Casimir bounds for Mn₁₂Cu₃ as an elongated triangular cupola

Sites 1…12 are Mn²⁺ (s = 5/2); sites 13, 14, 15 are Cu²⁺ (s = 1/2). H = Σ J Sᵢ·Sⱼ over 27 bonds (model values, cm⁻¹):
J = 30 on 13–14, 13–15, 14–15
J = 10 on 1–13, 2–13, 3–14, 4–14, 5–15, 6–15
J = 4 on the path 1–2–…–6, the path 7–8–…–12, 1–6, 1–7, 2–8, 3–9, 4–10, 5–11, 6–12, 7–12
Bound E₀, the lowest of its 1.7×10¹⁰ energies, by splitting H into solvable pieces.

Bounds, including those in the coupled state's steps, are rounded outwards (lower ones down, upper ones up). Gaps, the slack and its shares come from the printed numbers.

If H is a sum of pieces, E₀ is at least the sum of their lowest eigenvalues. S(A) sums the spins on the sites A, so S(A)² = Σ s(s+1) + 2Σ Sᵢ·Sⱼ. Two such spins of sizes a and b, coupled to c (written a ⊗ b → c), have S(A)·S(B) = [c(c+1) − a(a+1) − b(b+1)]/2. Images are under the 6 symmetries generated by (1 2)(3 6)(4 5)(7 8)(9 12)(10 11)(14 15) and (1 3 5)(2 4 6)(7 9 11)(8 10 12)(13 14 15).

Minimizing each bond, E₀ ≥ −18×4×(5/2)×(5/2 + 1) − 6×10×(1/2)×(5/2 + 1) − 3×30×(1/2)×(1/2 + 1) = −802.5. That would need S₁·S(2,6,7,13) = −3×8.75 − 1.75 = −28, below its minimum −22.5.

A star is a site with some of its neighbours. A linear program shares the couplings among stars:
  2 S₁·S(2,6,7,13) ≥ −2×(5/2)×(8 + 1) = −45 [6 images]
  8 S₁₃·S(1,2,14,15) ≥ −8×(1/2)×(6 + 1) = −28; likewise S₁₄·S(3,4,13,15) and S₁₅·S(5,6,13,14)
  2 S₇·S(1,8,12) ≥ −2×(5/2)×(15/2 + 1) = −42.5 [6 images]
  7 S₁₃·S(14,15) ≥ −7×(1/2)×(1 + 1) = −7; likewise S₁₄·S(13,15) and S₁₅·S(13,14)
Pairs in several pieces get their full J: 2×2 = 4 on 1–2, 1–6, 1–7, 7–8, 7–12; 8 + 2 = 10 on 1–13; 2×8 + 2×7 = 30 on 13–14 (and pairs equivalent by symmetry). So E₀ ≥ −6×45 − 3×28 − 6×42.5 − 3×7 = −630. No weights do better: ⟨Sᵢ·Sⱼ⟩ = −6.25 on 1–2, 1–7, 7–8; −8.75 on 1–6, 7–12; −1.25 on 1–13; −0.5 on 13–14 (and images) obeys all such inequalities at this energy. But it makes S(13,14,15)² = 2.25 + 2×(−3×0.5) = −0.75, below its minimum 0.75.

Adding triangles:
  4 S₁₃·S(1,2,14,15) ≥ −4×(1/2)×(6 + 1) = −14; likewise S₁₄·S(3,4,13,15) and S₁₅·S(5,6,13,14)
  2 S₁·S(6,7,13) ≥ −2×(5/2)×(11/2 + 1) = −32.5 [6 images]
  2 S₇·S(1,8,12) ≥ −2×(5/2)×(15/2 + 1) = −42.5 [6 images]
  2 S(1,2,13)² ≥ 2×(1/2)×(3/2) = 1.5; likewise S(3,4,14)² and S(5,6,15)²
  11 S(13,14,15)² ≥ 11×(1/2)×(3/2) = 8.25
Pairs in several pieces get their full J: 2×2 = 4 on 1–6, 1–7, 7–8, 7–12; 2×4 + 2 = 10 on 1–13; 22 + 2×4 = 30 on 13–14 (and pairs equivalent by symmetry). Subtract the squares' s(s+1) terms, 39×0.75 + 12×8.75 = 134.25. So E₀ ≥ −3×14 − 6×32.5 − 6×42.5 + 3×1.5 + 8.25 − 134.25 = −613.5. Bicliques such as S(1,8)·S(2,7) gain nothing.

Any state's mean energy bounds E₀ from above. A collinear state with 2, 4, 6, 7, 9, 11, 13 down frustrates 2–13, 3–14, 5–15, 14–15 and gives −18×25 − 3×12.5 − 2×7.5 + 7.5 + 3×12.5 = −457.5. In a coupled state Sᵢ acts as gᵢS(A) (projection theorem), with g = 1 at first. Joining A to B adds the energy K times the product S(A)·S(B), where K = Σ J gᵢgⱼ over the bonds between them:
  Align S(1,8,12) to 15/2: g = 1/3.
  Align S(4,6,11) to 15/2: g = 1/3.
  S₁₃ with S₁₅, 1/2 ⊗ 1/2 → 0: product (0 − 0.75 − 0.75)/2 = −0.75, K = 30, energy −22.5.
  S₃ with S₁₄, 5/2 ⊗ 1/2 → 2: product (6 − 8.75 − 0.75)/2 = −1.75, K = 10, energy −17.5; g scales by (8.75 − 1.75)/6 = 7/6 and −1/6.
  S(4,6,11) with S₅, 15/2 ⊗ 5/2 → 5: product (30 − 63.75 − 8.75)/2 = −21.25, K = 3×4×(1/3) = 4, energy −85; g scales by (63.75 − 21.25)/30 = 17/12 and −5/12.
  S(4,5,6,11) with S₉, 5 ⊗ 5/2 → 15/2: product (63.75 − 30 − 8.75)/2 = 12.5, K = 0, energy 0; g scales by (30 + 12.5)/63.75 = 2/3 and 1/3.
  S(4,5,6,9,11) with S₁₀, 15/2 ⊗ 5/2 → 5: product (30 − 63.75 − 8.75)/2 = −21.25, K = 2×4×(17/54) + 4×(1/3) = 104/27, energy −2210/27; g scales by (63.75 − 21.25)/30 = 17/12 and −5/12.
  S₂ with S(4,5,6,9,10,11), 5/2 ⊗ 5 → 15/2: product (63.75 − 8.75 − 30)/2 = 12.5, K = 0, energy 0; g scales by (8.75 + 12.5)/63.75 = 1/3 and 2/3.
  S(2,4,5,6,9,10,11) with S(3,14), 15/2 ⊗ 2 → 11/2: product (35.75 − 63.75 − 6)/2 = −17, K = 4×(1/3)×(7/6) + 4×(289/972)×(7/6) + 10×(−1/6)×(289/972) + 4×(17/54)×(7/6) = 47/12, energy −799/12; g scales by (63.75 − 17)/35.75 = 17/13 and −4/13.
  S(2…6,9,10,11,14) with S₇, 11/2 ⊗ 5/2 → 8: product (72 − 35.75 − 8.75)/2 = 13.75, K = 0, energy 0; g scales by (35.75 + 13.75)/72 = 11/16 and 5/16.
  S(1,8,12) with S(2…7,9,10,11,14), 15/2 ⊗ 8 → 1/2: product (0.75 − 63.75 − 72)/2 = −67.5, K = 2×4×(187/624)×(1/3) + 3×4×(54043/202176)×(1/3) + 3×4×(5/16)×(1/3) + 4×(3179/11232)×(1/3) > 3.49574, energy < −235.962.
So E₀ ≤ −22.5 − 17.5 − 85 − 2210/27 − 799/12 − 235.962 < −509.39, with S = 1/2 carried by S(1…12,14).

method | certified E₀ | relative gap to −529.32
27 bonds | ≥ −802.50 | 52%
+ 123 stars | ≥ −630.00 | 19%
+ 4 triangles | ≥ −613.50 | 16%
+ 9 bicliques | ≥ −613.50 | 16%
+ mixtures of S(A)², S(B)², S(A)·S(B) on pairs, ≤ 6 connected sites, stars or bicliques (0.4 s) | ≥ −561.85 | 6.1%
SDP, ⟨O†O⟩ ≥ 0 for O linear in the spins (21 moments, <0.1 s) | ≥ −684.24 | 29%
SDP, O quadratic (931 moments, 2 s) | ≥ −537.36 | 1.5%
collinear | ≤ −457.50 | 14%
coupled | ≤ −509.39 | 3.8%
matrix-product state (80 multiplets kept, S = 1/2, 6 s) | ≤ −529.32 | 0

Uncertified ⟨Sᵢ·Sⱼ⟩, averaged over images, in the matrix-product state (coupled state in brackets): −6.31 (−6.57) on 1–2, −6.88 (−6.57) on 1–6, −6.92 (−6.63) on 1–7, −0.33 (−0.15) on 1–13, −6.80 (−6.71) on 7–8, −6.87 (−6.70) on 7–12, −0.23 (−0.25) on 13–14. The last split's slack, −529.32 + 613.5 = 84.18, divides among its pieces by how far their means in that state (from unrounded correlations) exceed their minima:
piece | mean | minimum | share with images
4 S₁₃·S(1,2,14,15) | −4.5 | −14 | 34%
2 S₁·S(6,7,13) | −28.3 | −32.5 | 30%
2 S(1,2,13)² | 8.6 | 1.5 | 25%
2 S₇·S(1,8,12) | −41.2 | −42.5 | 9%
11 S(13,14,15)² | 9.6 | 8.25 | 2%